The best order of 8 unequal ions on a ring

8 classical particles move on a circle of radius 1: 2 of kind A (charge q = 2), 5 of kind B (charge q = 3) and 1 of kind C (charge q = 9). A pair at chord distance r adds qq′/r. Find the order in the ground state, and enclose its energy E₀.

Bounds, including the cost of other orders, are rounded outwards (lower ones down, upper ones up), and the closest rival's energy down and its slack up. Percentages come from the printed bounds.

Clusters first. Each pair is best off diametrically opposite, which gives AA 1 × 2, AB 10 × 3, AC 2 × 9, BB 10 × 4.5, BC 5 × 13.5. So E₀ ≥ 162.5. The sum of a triple's three such pair energies has the minimum (certified as below) AAB 9.206 (×5), AAC 22.265 (×1), ABB 12.079 (×20), ABC 28.524 (×10), BBB 15.588 (×10), BBC 35.587 (×10). Each pair lies in 6 triples, and dividing the total by 6 gives E₀ ≥ 184.47. The 70 clusters of 4, divided by 15, give 201.97. The 56 clusters of 5, divided by 20, give 216.59.

In a fixed cyclic order a pair's angle θ stays between 0 and 2π, and with r = 2 sin(θ/2) its energy has a second derivative of at least (1/8)qq′. Under shifts δ with Σqδ = 0, the pairs' Taylor terms ½ × (1/8)qq′(δ − δ′)² add up to (7/4)Σqδ², as Σq = 28. So trial angles with net torques G (per radian) bound their whole order by E ≥ E_trial − Σ (1/7)G²/q. Take ABBBBBAC at 0, 37.9, 79.8, 121.4, 163, 204.9, 242.8, 301.4 degrees. For each later particle, a row gives the distance, the pair energy and the torque on that particle, each calculated from the angles.
A₁ | 0.649, 9.23808, 13.4528 | 1.283, 4.67691, 2.7968 | 1.744, 3.44009, 0.9652 | 1.978, 3.03332, 0.2267 | 1.953, 3.07225, −0.3391 | 1.707, 2.34315, −0.7151 | 0.979, 18.39052, −16.3858
B₂ | 0.715, 12.58554, 16.4361 | 1.332, 6.75796, 3.7858 | 1.775, 5.07092, 1.3171 | 1.987, 4.52911, 0.258 | 1.953, 3.07225, −0.3391 | 1.492, 18.09512, −8.0753
B₃ | 0.71, 12.67224, 16.68 | 1.328, 6.77786, 3.817 | 1.775, 5.07092, 1.3171 | 1.978, 3.03332, 0.2267 | 1.87, 14.4412, −2.7428
B₄ | 0.71, 12.67224, 16.68 | 1.332, 6.75796, 3.7858 | 1.744, 3.44009, 0.9652 | 2, 13.5, 0
B₅ | 0.715, 12.58554, 16.4361 | 1.283, 4.67691, 2.7968 | 1.87, 14.4412, 2.7428
B₆ | 0.649, 9.23808, 13.4528 | 1.492, 18.09512, 8.0753
A₇ | 0.979, 18.39052, 16.3858
particle | G | slack
A₁ | −0.0015 | 1.6×10⁻⁷
B₂ | 0.0702 | 0.00023
B₃ | −0.0651 | 0.00020
B₄ | 0 | 0
B₅ | 0.0651 | 0.00020
B₆ | −0.0702 | 0.00023
A₇ | 0.0015 | 1.6×10⁻⁷
C₈ | 0 | 0
The rows' pair energies sum to 44.19432 + 50.1109 + 41.99554 + 36.37029 + 31.70365 + 27.3332 + 18.39052. The minimum for ABBBBBAC is therefore in [250.0975, 250.0985].

trial for ABBBBBAC | lower | upper | gap/E₀
equal spacing | 206 | 255 | 20%
equilibrium rounded to 5° | 245.9 | 250.5 | 1.8%
equilibrium rounded to 1° | 250.00 | 250.11 | 0.044%
equilibrium rounded to 0.1° | 250.09753 | 250.09841 | 0.00035%
Measured from the final upper bound, the cluster bounds leave 35%, 26%, 19% and 13%.

The closest rival, ABBBBABC, taken at 0, 37.9, 79.7, 121.3, 162.7, 199.2, 236.5, 301.4, has the torques 0.016, 0.011, 0.07, −0.039, 0.006, 0.005, −0.022, −0.049, so it can't go below its energy less its slack, 250.288 − 0.001 = 250.287. Certifying all 12 orders (up to rotation and reflection) at their equilibria, in interval arithmetic, took 0.03 s.
rank | order | spacings, each to the nearest degree | E, at least
1 | ABBBBBAC | 38, 42, 42, 42, 42, 38, 59, 59 | 250.09834
2 | ABBBBABC | 38, 42, 42, 41, 36, 37, 65, 59 | 250.288
3 | AABBBBBC | 32, 36, 41, 42, 42, 43, 65, 58 | 250.314
4 | ABBBABBC | 38, 42, 41, 36, 36, 43, 65, 59 | 250.334
5 | ABABBBBC | 38, 36, 36, 41, 42, 43, 65, 59 | 250.336
6 | ABBABBBC | 38, 42, 36, 36, 42, 43, 65, 59 | 250.345
7 | ABBBABCB | 36, 41, 41, 36, 37, 65, 65, 37 | 250.480
8 | ABBABBCB | 36, 41, 36, 36, 43, 65, 65, 37 | 250.528
9 | ABABBBCB | 36, 36, 36, 42, 43, 65, 65, 37 | 250.545
10 | AABBBBCB | 31, 36, 41, 42, 43, 65, 65, 37 | 250.577
11 | ABABBCBB | 36, 36, 36, 43, 65, 65, 43, 36 | 250.582
12 | AABBBCBB | 31, 36, 41, 43, 65, 65, 43, 36 | 250.640
The first equilibrium's energy is at most 250.09835. So 250.09834 ≤ E₀ ≤ 250.09835, and the ground state is ABBBBBAC. Any inequivalent order costs at least 0.18 more, about 0.072% of E₀.